The best order of 5 unequal ions in a linear harmonic trap

5 classical particles move on the x axis: 2 of kind A (charge q = 1, trap energy 0.5x²), 1 of kind B (charge q = 2, trap energy x²), 1 of kind C (charge q = 3, trap energy 1.5x²) and 1 of kind D (charge q = 4, trap energy 2x²). A pair at distance r adds qq′/r. Find the order in the ground state, and enclose its energy E₀.

Bounds, including the cost of other orders, are rounded outwards (lower ones down, upper ones up), and the closest rival's energy down and its slack up. Percentages come from the printed bounds.

Clusters first. Write each trap energy as kx²/2. The k total 11, so Lagrange's identity bounds the trap energy below by Σ_pairs kk′r²/22, and each pair can be minimized alone.
pair | number | energy | best r | minimum
AA | 1 | (1/22)r² + 1/r | 2.224 | 0.6745
AB | 2 | (1/11)r² + 2/r | 2.224 | 1.3489
AC | 2 | (3/22)r² + 3/r | 2.224 | 2.0234
AD | 2 | (2/11)r² + 4/r | 2.224 | 2.6979
BC | 1 | (3/11)r² + 6/r | 2.224 | 4.0468
BD | 1 | (4/11)r² + 8/r | 2.224 | 5.3957
CD | 1 | (6/11)r² + 12/r | 2.224 | 8.0936
So E₀ ≥ 30.35. The sum of a triple's three such pair energies has the minimum (certified as below) ABA 3.677 (×1), ACA 5.061 (×1), ADA 6.431 (×1), ACB 8.031 (×2), ADB 10.105 (×2), ADC 13.738 (×2), BDC 19.237 (×1). Each pair lies in 3 triples, and dividing the total by 3 gives E₀ ≥ 32.71. The 5 clusters of 4, divided by 3, give 34.81.

In a fixed order each pair energy is convex in x′ − x, so it lies above its tangent at trial positions, a constant force qq′/r². The particles then decouple. With G the net force on one from the others, minimizing kx²/2 − Gx gives E ≥ E_trial − Σ (kx − G)²/(2k) for that whole order. Take ABDCA at −2.65, −1.59, −0.2, 1.34, 2.59. For each later particle, a row gives the distance, the pair energy and the force on that particle.
A₁ | 1.06, 1.88679, 1.78 | 2.45, 1.63265, 0.666 | 3.99, 0.75188, 0.188 | 5.24, 0.19084, 0.036
B₂ | 1.39, 5.7554, 4.141 | 2.93, 2.04778, 0.699 | 4.18, 0.47847, 0.114
D₃ | 1.54, 7.79221, 5.06 | 2.79, 1.43369, 0.514
C₄ | 1.25, 2.4, 1.92
particle | G | kx | slack
A₁ | −2.67 | −2.65 | 0.00020
B₂ | −3.174 | −3.18 | 9.0×10⁻⁶
D₃ | −0.767 | −0.8 | 0.00014
C₄ | 4.027 | 4.02 | 8.2×10⁻⁶
A₅ | 2.584 | 2.59 | 1.8×10⁻⁵
The rows' pair energies sum to 4.46216 + 8.28165 + 9.2259 + 2.4, and the trap adds 12.16680. The minimum for ABDCA is therefore in [36.5361, 36.5366].

trial for ABDCA | lower | upper | gap/E₀
equal spacing 1.3 from −2.7, matched to the equilibrium | 34.1 | 37.0 | 7.9%
equilibrium rounded to 0.1 | 36.456 | 36.553 | 0.27%
equilibrium rounded to 0.01 | 36.53611 | 36.53652 | 0.0011%
equilibrium rounded to 0.001 | 36.5364088 | 36.5364176 | 2.4×10⁻⁵%
Measured from the final upper bound, the cluster bounds leave 17%, 10% and 4.7%.

The closest rival, ABCDA, taken at −2.68, −1.62, −0.38, 1.13, 2.54, has the unbalanced forces 0.021, −0.056, −0.005, 0.064, −0.024, so it can't go below its energy less its slack, 36.684 − 0.002 = 36.682. Certifying all 30 orders (up to reflection) at their equilibria, in interval arithmetic, took 0.04 s. The table has the lowest 14 and the highest two.
rank | order | spacings | E, at least
1 | ABDCA | 1.06, 1.39, 1.54, 1.25 | 36.5364160
2 | ABCDA | 1.05, 1.24, 1.51, 1.40 | 36.683
3 | AADCB | 0.84, 1.21, 1.51, 1.35 | 36.692
4 | AACDB | 0.83, 1.07, 1.51, 1.51 | 36.723
5 | ACDAB | 1.25, 1.53, 1.14, 0.95 | 36.772
6 | ACBDA | 1.23, 1.21, 1.33, 1.40 | 36.821
7 | ACADB | 1.23, 1.00, 1.10, 1.50 | 36.921
8 | ADCAB | 1.40, 1.51, 1.01, 0.94 | 36.940
9 | AABDC | 0.81, 0.90, 1.33, 1.61 | 36.998
10 | AADBC | 0.84, 1.20, 1.32, 1.27 | 36.999
11 | ABDAC | 1.06, 1.38, 1.12, 1.05 | 37.006
12 | ADACB | 1.39, 1.10, 0.98, 1.33 | 37.026
13 | ABADC | 1.04, 0.87, 1.10, 1.60 | 37.089
14 | BADAC | 0.95, 1.14, 1.11, 1.05 | 37.246
29 | CAABD | 0.99, 0.63, 0.79, 1.33 | 38.26
30 | CBAAD | 1.23, 0.79, 0.62, 1.09 | 38.27
The first equilibrium's energy is at most 36.5364161. So 36.5364160 ≤ E₀ ≤ 36.5364161, and the ground state is ABDCA. Any inequivalent order costs at least 0.14 more, about 0.38% of E₀.